Antiferromagnetic spin-1 bosons on the comb at filling 1

Each site of the infinite comb (a backbone of A sites, each with one B site hanging from it) holds any number of spin-1 bosons, with Cartesian components a, b, c, total number n and total spin S. An A site (1/2 of all) has 2 backbone bonds and 1 tooth bond, and a B site has 1 tooth bond.
H = −Σ_backbone K_ij − ¼ Σ_tooth K_ij + Σ u_i, with K_ij = a_i†a_j + b_i†b_j + c_i†c_j + h.c. and u = n(n − 1) + 0.1(S² − 2n).
Bound e, the lowest energy per site at mean density ⟨n⟩ = 1.

Bounds and percentage ranges are rounded outwards (lower ends down, upper ends up). Gaps and other percentages come from the printed numbers.

Anderson's bound writes H as a sum of overlapping cluster Hamiltonians h, each at least its lowest level. A chemical potential handles the density: replacing u by v = u + 0.2n shifts e by 0.2. Each h conserves N = Σ n, so small N can be diagonalized (levels at or near the minimum are rounded down, to certified floors). For the tail of large N, h is bounded by a sum of one-site floors, since ±K_ij ≤ n_i + n_j, and S² ≥ 0 gives u ≥ −1.2n + n².
A backbone bond has h = −K₁₂ + (4/9)(v₁ + v₂). For N = 0…4 the lowest levels are 0, −0.911, −1.498, −1.5976, −1.346. For whole n the floor is (4/9)n² − (13/9)n ≥ 0.7n − 113/45 on each end, so h ≥ 0.7N − 226/45, which is at least −1.5223 from N = 5 on.
A tooth bond, from A to B, has h = −¼K₁₂ + (1/9)v₁ + v₂. For N = 0…4 the lowest levels are 0, −0.154, −0.1615, 0.044, 0.424. For whole n the floor is (1/9)n² − (13/36)n ≥ 0.6n − 31/15 on A and n² − 1.25n ≥ 0.6n − 0.85 on B, so h ≥ 0.6N − 35/12, which is at least 0.0833 from N = 5 on.
So e ≥ −0.2 + 1/2 × (−1.5976) + 1/2 × (−0.1615) ≥ −1.080.

Trial states bound e from above. The best Gutzwiller product of one-site states that was found has probabilities P(0), P(1), … ≈ 0.145, 0.454, 0.317, 0.076, 0.008, <0.001, … with a condensate amplitude of 1.11 on A, and 0.372, 0.607, 0.021, <0.001, … with a condensate amplitude of 0.64 on B. From its unrounded amplitudes, on-site energy 0.6098 and hopping −1.4177 give e ≤ −0.807. Products of clusters of 2 and 1 sites, holding 1/2 of the backbone bonds, give −0.824. Matrix-product states of bond dimension 2, 4 and 8 give −0.854, −0.862 and −0.865.

In the table, a cluster's bonds first have equal weights within a class, each with its share of its ends. Then each u, n and bond gets its own weight. The chemical potential is optimized for every entry. Sectors up to the listed N (lower for a row's smaller clusters) are certified one by one, on symmetric states, which hold the lowest level by Perron–Frobenius. A star is all the bonds at one site. An asterisk means that the tail's floor is reached, so a higher N could do better. Gaps from the reweighted bounds to −0.865 are relative to T = 1.45, the size of the hopping energy in the matrix-product state.
clusters | sites | N ≤ | states in the largest sector | e ≥ (equal) | e ≥ (reweighted) | gap | seconds
bonds | 2, 2 | 11 | 4368 | −1.079 | −1.062* | 14% | 0.8
pairs of adjacent bonds of one class + tooth bonds | 3, 2 | 12 | 63594 | −1.018 | −0.997* | 9.1% | 14
stars | 4 | 10 | 181974 | −0.949 | −0.947 | 5.7% | 45
sections 2 sites long | 4 | 10 | 176484 | −1.003 | −1.003 | 9.5% | 20

Once averaged over the lattice's symmetries, a state has the same ⟨n⟩, ⟨u⟩ and ⟨K⟩ throughout each class, and reweighting exploits that. The optimum of the equally weighted stars has these uncertified averages:
part | averages | its best share of the class's u or K
α: 1 A site of degree 3 | ⟨n⟩ = 1.39, ⟨u⟩ = 1.13 | 0.65
β: 2 A sites of degree 1 | ⟨n⟩ = 1.48, ⟨u⟩ = 1.22 | 0.35
γ: 1 B site of degree 1 | ⟨n⟩ = 0.57, ⟨u⟩ = 0.03 | 1.00
2 backbone bonds α–β | ⟨K⟩ = 2.72 | 1.00
1 tooth bond α–γ | ⟨K⟩ = 1.49 | 1.00
After reweighting, ⟨u⟩ = 1.15 on A sites, ⟨u⟩ = 0.03 on B sites, ⟨K⟩ = 2.69 on backbone bonds and ⟨K⟩ = 1.50 on tooth bonds. Leaving the weights of n or of u unoptimized gives −0.949 or −0.948. With all weights free, also making equivalent sites agree on every P(n) up to n = 4 adds nothing visible. At the reweighted optimum (−0.947) the 4-site cluster has N = 4 and 5 with weights 0.16 and 0.84. Thus −0.947 ≤ e ≤ −0.865, and the Gutzwiller bound is too high by 4.0% to 9.7% of T.

With the hopping scaled by s, using reweighted bonds:
s | e ≥ | Gutzwiller e ≤
1/4 | −0.130 | −0.026
1/2 | −0.376 (limited by the tail) | −0.214
3/4 | −0.676 (limited by the tail) | −0.480
5/4 | −1.476 (limited by the tail) | −1.184
3/2 | −1.900 (limited by the tail) | −1.596
2 | −2.840 (limited by the tail) | −2.490
As e is concave in s, the true hopping energy at s = 1 is at least (−2.84 + 0.865)/1 = −1.975 and at most (−0.865 + 0.13)/0.75 = −0.98.